A strict-correlation bound on the ground state of three electrons hopping on 5 sites of a triangular lattice

A finite lattice model has three spin-polarized electrons, at most one per site. Along two unit vectors at 60°, the sites are A (1,0), B (0,1), C (1,1), D (2,1), E (0,2):

   A
  B C D
   E

The Coulomb pair energy 120/r is rounded to w = 120, 69, 60 at squared distances r² = 1, 3, 4. A uniform field, adding 6 per unit of the first coordinate, gives the rounded site energies v = A 6, B 0, C 6, D 12, E 0. With n_i counting the particles on site i, the Hamiltonian is Ĥ = T + Σ v_i n_i + W, where W is the total repulsion and T hops with amplitude −t = −20 along the bonds AB, AC, BC, BE, CD, CE. E₀ is its lowest eigenvalue.

Bounds are rounded outwards (lower ones down, upper ones up), and probabilities are rounded down. Gaps come from the printed numbers.

The pair energies are
    B   C   D   E
A 120 120  69  69
B     120  60 120
C         120 120
D              69

Upper bounds. Without hopping, the best configuration (list of occupied sites) is ADE, with repulsion 69 + 69 + 69 = 207 and site energy 18, so E₀ ≤ 225. A trial vector from diagonalizing 10 states gives E₀ ≤ 197.56, with ⟨n⟩ = A 0.85, B 0.21, C 0.09, D 0.97, E 0.88. Gaps are relative to the 27.44 that hopping gains.

Lower bounds. For any potential u, Ĥ = (T + Σ (v_i + u_i) n_i) + (W − Σ u_i n_i). The first part describes free fermions, and is at least the sum of its lowest filled levels, which are rounded down here. The second is classical, and is at least its minimum over the 10 configurations.
1. Take u = 0. The filled levels sum to −50.32 + 1.86 + 3.38 = −45.08. The classical minimum is 207, at ADE. So E₀ ≥ 161.92 (gap 130%).
2. Take u = −v, which leaves bare hopping. The filled levels sum to −53.72 − 6.70 + 0.00 = −60.42. The classical minimum is 207 + 18 = 225, at ADE. So E₀ ≥ 164.58 (gap 120%).
3. Take the mean field of the trial occupations, Σ_{j≠i} w_ij ⟨n_j⟩, rounded and shifted: u = (21, 134, 206, 0, 19). The filled levels sum to 6.95 + 12.98 + 24.17 = 44.10. The classical minimum is 300 − 340 = −40, at BCD. So E₀ ≥ 4.10 (gap 705%).
4. Maximize over u, which is Kohn–Sham theory with the strictly correlated functional, and round: u = (51, 93, 102, 0, 51). The filled levels sum to 5.95 + 27.70 + 54.16 = 87.81. The classical minimum is 249 − 144 = 105, at ABD (tied with ACE, ADE, BCD and BDE). So E₀ ≥ 192.81 (gap 17%).

Before u is rounded, mixtures of the free ground states and of the classical minima share one density, A 0.81, B 0.20, C 0.16, D 0.97, E 0.85 (uncertified; rounding makes them total 2.99). The determinant of the filled levels is itself a trial state, with energy at most 199.8. The gap of 4.75 has two sources: the trial vector lies 1.56 above step 4's sum of levels and 3.19 above its classical minimum. Eight of the vector's likeliest configurations are
configuration | repulsion W | Σu | W − Σu above its minimum | probability
ADE | 69 + 69 + 69 = 207 | 102 | 0 | 0.700
BDE | 60 + 120 + 69 = 249 | 144 | 0 | 0.115
ABD | 120 + 69 + 60 = 249 | 144 | 0 | 0.091
CDE | 120 + 120 + 69 = 309 | 153 | 51 | 0.032
ACD | 120 + 69 + 120 = 309 | 153 | 51 | 0.028
ACE | 120 + 69 + 120 = 309 | 204 | 0 | 0.023
BCE | 120 + 120 + 120 = 360 | 246 | 9 | 0.003
ABC | 120 + 120 + 120 = 360 | 246 | 9 | 0.002

Changing the hopping, with u optimized anew and each gap relative to that hopping's gain:
t | E₀ ≥, with u = 0 | E₀ ≥, best u | E₀ ≤ | gap
2 | 210.4 | 224.590 | 224.670 | 24%
8 | 197.0 | 218.46 | 219.75 | 25%
20 | 161.9 | 192.81 | 197.56 | 17%
80 | −18.9 | 23.28 | 32.80 | 5.0%
200 | −381.3 | −334.82 | −324.45 | 1.9%